A one-dimensional cluster A₂BC with contact forces

The real line holds two bosons A of mass 1, one particle B of mass 2 and one particle C of mass 2. H = Σpᵢ²/2mᵢ + Σgᵢⱼδ(xᵢ − xⱼ) over six pairs (ħ = 1), where g(AA) = 1, g(AB) = −1, g(AC) = −4 and g(BC) = −4. Is A₂BC stable, and where is the bottom E of its spectrum?

Decimal bounds, including those on the margin of stability, are rounded outwards (lower ones down, upper ones up). Percentages come from the printed bounds.

A pair of reduced mass μ has the cusp exp(−κ|x|), with κ = −μg: κ(AA) = −1 × 1/2 = −1/2, κ(AB) = 1 × 2/3 = 2/3, κ(AC) = 4 × 2/3 = 8/3 and κ(BC) = 4 × 1 = 4. So AB is bound at −½ × 2/3 × 1 = −1/3, AC is bound at −½ × 8/3 × 4 = −16/3 and BC is bound at −½ × 4 × 4 = −8.

Hall–Post: the internal kinetic energy is the sum of the pairs' relative ones with weights (mᵢ + mⱼ)/6, and each weight divides that pair's energy. Dropping the AA repulsion leaves E ≥ −2 × (1/3)/(1/2) − 2 × (16/3)/(1/2) − 8/(2/3) = −104/3 ≥ −34.6667.

Barta: E is at least the least Hψ/ψ of any positive ψ. The product ψ of the six cusps cancels every δ, and decays in each gap at the rate a = Σκ of the pairs spanning it. With vᵢ = −∂ᵢ ln ψ/mᵢ, the six orderings up to reflection have
ordering | a | v | Hψ/ψ = −Σ½mv² | probability
AABC | 17/6, 20/3, 28/3 | −17/6, −23/6, −4/3, 14/3 | −289/72 − 529/72 − 16/9 − 196/9 = −419/12 | 0.1091
AACB | 17/6, 20/3, 16/3 | −17/6, −23/6, 2/3, 8/3 | −289/72 − 529/72 − 4/9 − 64/9 = −227/12 | 0.1909
ABAC | 17/6, 41/6, 28/3 | −17/6, −2, −5/2, 14/3 | −289/72 − 4 − 25/8 − 196/9 = −395/12 | 0.1064
ABCA | 17/6, 41/6, 17/6 | −17/6, −2, 2, 17/6 | −289/72 − 4 − 4 − 289/72 = −577/36 | 0.3507
ACAB | 17/6, 41/6, 16/3 | −17/6, −2, 3/2, 8/3 | −289/72 − 4 − 9/8 − 64/9 = −65/4 | 0.1863
BAAC | 16/3, 41/6, 28/3 | −8/3, −3/2, −5/2, 14/3 | −64/9 − 9/8 − 25/8 − 196/9 = −1193/36 | 0.0566
The least value, in AABC, proves E ≥ −419/12 ≥ −34.9167. The probabilities go as 1/Πa, and averaging with their unrounded values gives E ≤ −137005/6388 ≤ −21.4472.

The v need not be a gradient. Squaring ∂ᵢ + mᵢvᵢ proves E ≥ −max Σ½mv² whenever the separation speeds of two neighbours, before and after their exchange, add up to at least −2g: −2 for AA, 2 for AB, 8 for AC and 8 for BC. The optimum rounds to this, with v reversed and negated in mirror images.
ordering | v | Σ½mv²
AABC | −2.17, −3.17, −1.07, 3.73 | 22.4367
AACB | −2.88, −3.88, 0.09, 3.29 | 22.5066
ABAC | −2.54, −1.69, −1.79, 3.85 | 22.50645
ABCA | −3.38, −2.19, 1.81, 4.17 | 22.47885
ACAB | −4.02, −1.94, 2.09, 2.9 | 22.43785
BAAC | −2.24, −1.09, −2.09, 3.83 | 22.4646
In ABCA, for instance, AB has 1.19 + 0.81 = 2 with BACA, BC has 4 + 4 = 8 with ACBA and CA has 2.36 + 5.64 = 8 with ABAC. Hence E ≥ −22.5066.

For an upper bound, let the rate in a gap depend freely on the two groups that it separates: a = 3.3 for A–ABC, 5.8 for B–A₂C, 8.5 for C–A₂B, 6.6 for A₂–BC and 7.2 for AB–AC.
ordering | probability | v | Σ½mv² | contacts Σga
AABC | 0.1314 | −3.3, −3.3, −0.95, 4.25 | 29.86 | 3.3 − 6.6 − 34 = −37.3
AACB | 0.1926 | −3.3, −3.3, 0.4, 2.9 | 19.46 | 3.3 − 26.4 − 23.2 = −46.3
ABAC | 0.1205 | −3.3, −1.95, −1.3, 4.25 | 28.16 | −3.3 − 7.2 − 34 = −44.5
ABCA | 0.3103 | −3.3, −1.95, 1.95, 3.3 | 18.50 | −3.3 − 28.8 − 13.2 = −45.3
ACAB | 0.1766 | −3.3, −1.95, 1.4, 2.9 | 18.64 | −13.2 − 28.8 − 5.8 = −47.8
BAAC | 0.0686 | −2.9, −1.4, −1.3, 4.25 | 28.30 | −5.8 + 7.2 − 34 = −32.6
The unrounded entries give E ≤ −21.8805, and sums of 3, 8 and 24 such functions, with identical particles told apart and then symmetrized, give −22.0080, −22.0704 and −22.0938 (0.84 s).

Against E ≤ −22.0938, relative gaps are 57% for Hall–Post, 58% for Barta and 1.7% for the unrounded v, whose bound is −22.4736 (10 ms). Dropping the AA repulsion lowers that to −23.980. Uncertified, the optimum's multipliers (and the trial state) give probability 0.270 (0.295) to ABCA, 0.184 (0.190) to AACB and 0.157 (0.170) to ACAB, the trial state's three likeliest orderings, while ⟨δ⟩ is 1.34 (1.48) for AA, 2.14 (2.24) for AB, 2.99 (2.92) for AC and 4.51 (4.45) for BC.

The same bound on the fragments gives thresholds of at least −15.8532 for A + ABC, at least −9.7979 for B + A₂C, −8 for A₂ + BC, −17/3 for AB + AC and at least −0.5359 for C + A₂B. So A₂BC is stable, by at least 6.2406, or about 28% of |E|.